Building the Kantorovich potential of five electrons on 11 sites of a body-centred cubic lattice

A finite lattice model has five electrons, at most one per site. With coordinates in units of 1/√3, the sites are A (0,3,0), B (4,3,0), C (5,0,1), D (3,2,1), E (1,4,1), F (4,1,2), G (2,3,2), H (3,2,3), J (4,3,4), K (3,2,5), L (4,1,6). The Coulomb pair energy 60/r is rounded to w = 60, 52, 37, 31, 30, 26, 24, 21, 20, 18, 18, 16, 16, 14 at squared distances r² = 1, 4/3, 8/3, 11/3, 4, 16/3, 19/3, 8, 9, 32/3, 35/3, 40/3, 43/3, 56/3. The mean occupations are ρ = A 0.5, B 0.6, C 0.3, D 0.5, E 0.6, F 0.4, G 0.5, H 0.4, J 0.5, K 0.4, L 0.3. A plan is a mixture of configurations (lists of occupied sites) with these means, and V is the least mean repulsion of any plan. No quantum state with these occupations has less.

The pair energies are
   B  C  D  E  F  G  H  J  K  L
A 26 18 31 60 21 37 24 18 18 14
B    31 60 31 37 37 31 26 20 16
C       37 18 60 24 30 24 21 20
D          37 60 60 52 31 26 20
E             24 60 30 24 21 16
F                37 60 37 31 26
G                   60 37 31 21
H                      60 52 31
J                         60 37
K                            60

Given any potential u on the sites, call a configuration's repulsion minus its sum of u its net energy. If c is the lowest of the 462 net energies, averaging gives V ≥ c + Σ u_i ρ_i. Start from the Fermi–Amaldi potential, 4/5 of Σ_{j≠i} w_ij ρ_j, rounded: u = A 104, B 114, C 105, D 153, E 119, F 141, G 152, H 158, J 123, K 120, L 94. The lowest is CDEHL, with c = 291 − 105 − 153 − 119 − 158 − 94 = −338, so V ≥ −338 + 633.1 = 295.1.

If every lowest configuration has at most k electrons in a set S, but ρ(S) > k, raising u on S by δ gains δ(ρ(S) − k), until a fuller configuration ties. Each step scans many sets for an S with a large gain. It lists the configurations that are lowest, then one that ties with them soonest and its present net energy.
1. S = ABDEGHJ has ρ = 3.6 but gets 3 from CDEHL. ABGHL has 4 there, at 297 − 104 − 114 − 152 − 158 − 94 = −325, so δ = 13. Now u = (117, 127, 105, 166, 132, 141, 165, 171, 136, 120, 94), c = −377, V ≥ 302.9.
2. S = BDEJK has ρ = 2.6 but gets at most 2 from ABGHL, CDEHL. BCEHK has 3 there, at 285 − 127 − 105 − 132 − 171 − 120 = −370, so δ = 7. Now u = (117, 134, 105, 173, 139, 141, 165, 171, 143, 127, 94), c = −391, V ≥ 307.1.
3. S = ABDGHJ has ρ = 3 but gets 2 from BCEHK, CDEHK, CDEHL. ABFGJ has 4 there, at 313 − 117 − 134 − 141 − 165 − 143 = −387, so δ = 4/2 = 2. Now u = (119, 136, 105, 175, 139, 141, 167, 173, 145, 127, 94), c = −395, V ≥ 309.1.
4. S = EG has ρ = 1.1 but gets 1 from ABFGJ, ABFGK, BCEHK, CDEHK, CDEHL. BEFGK has 2 there, at 329 − 136 − 139 − 141 − 167 − 127 = −381, so δ = 14. Now u = (119, 136, 105, 175, 153, 141, 181, 173, 145, 127, 94), c = −409, V ≥ 310.5.
5. S = AE has ρ = 1.1 but gets 1 from ABFGJ, ABFGK, BCEHK, BEFGK, CDEHK, CDEHL. ACDEJ has 2 there, at 298 − 119 − 105 − 175 − 153 − 145 = −399, so δ = 10. Now u = (129, 136, 105, 175, 163, 141, 181, 173, 145, 127, 94), c = −419, V ≥ 311.5.
6. S = BDJKL has ρ = 2.3 but gets 2 from ABFGJ, ABFGK, ACDEJ, ADEHL, BCEHK, BEFGK, CDEHK, CDEHL. ADEJL has 3 there, at 288 − 129 − 175 − 163 − 145 − 94 = −418, so δ = 1. Now u = (129, 137, 105, 176, 163, 141, 181, 173, 146, 128, 95), c = −421, V ≥ 311.8.
7. S = BD has ρ = 1.1 but gets 1 from ABFGJ, ABFGK, ACDEJ, ADEHL, ADEJL, ADGJL, BCEHK, BEFGK, CDEHK, CDEHL, CDEJL. BDEHL has 2 there, at 324 − 137 − 176 − 163 − 173 − 95 = −420, so δ = 1. Now u = (129, 138, 105, 177, 163, 141, 181, 173, 146, 128, 95), c = −422, V ≥ 311.9.

The lowest configurations can now be mixed into ρ, and such a plan attains the bound:
probability | configuration | repulsion | sum of u
0.3 | ABFGJ | 26 + 21 + 37 + 18 + 37 + 37 + 26 + 37 + 37 + 37 = 313 | 735
0.2 | CDEHK | 37 + 18 + 30 + 21 + 37 + 52 + 26 + 30 + 21 + 52 = 324 | 746
0.1 | ADEJL | 31 + 60 + 18 + 14 + 37 + 31 + 20 + 24 + 16 + 37 = 288 | 710
0.1 | ADGJL | 31 + 37 + 18 + 14 + 60 + 31 + 20 + 37 + 21 + 37 = 306 | 728
0.1 | BCEHK | 31 + 31 + 31 + 20 + 18 + 30 + 21 + 30 + 21 + 52 = 285 | 707
0.1 | BDEHL | 60 + 31 + 31 + 16 + 37 + 52 + 20 + 30 + 16 + 31 = 324 | 746
0.1 | BEFGK | 31 + 37 + 37 + 20 + 24 + 60 + 21 + 37 + 31 + 31 = 329 | 751
Hence V = 0.3·313 + 0.2·324 + 0.1·288 + 0.1·306 + 0.1·285 + 0.1·324 + 0.1·329 = 311.9, which is 83.95 below the mean field, Σ_{i<j} w_ij ρ_i ρ_j = 395.85. Relative to that 83.95, the gap was 20% initially, 5.7% after step 2, 1.7% after step 4 and 0.12% after step 6.

A state with this density exceeds V by its mean net energy above c. The next configurations are ABCGJ (1 above), ACDGJ (1 above), ADEHJ (1 above), BCEGJ (1 above), BCEGK (1 above) and BDEJL (1 above), which ties with one other. So any state with this density, quantum or classical, whose repulsion is at most 312 has at least 90% of its probability on the twelve lowest ones.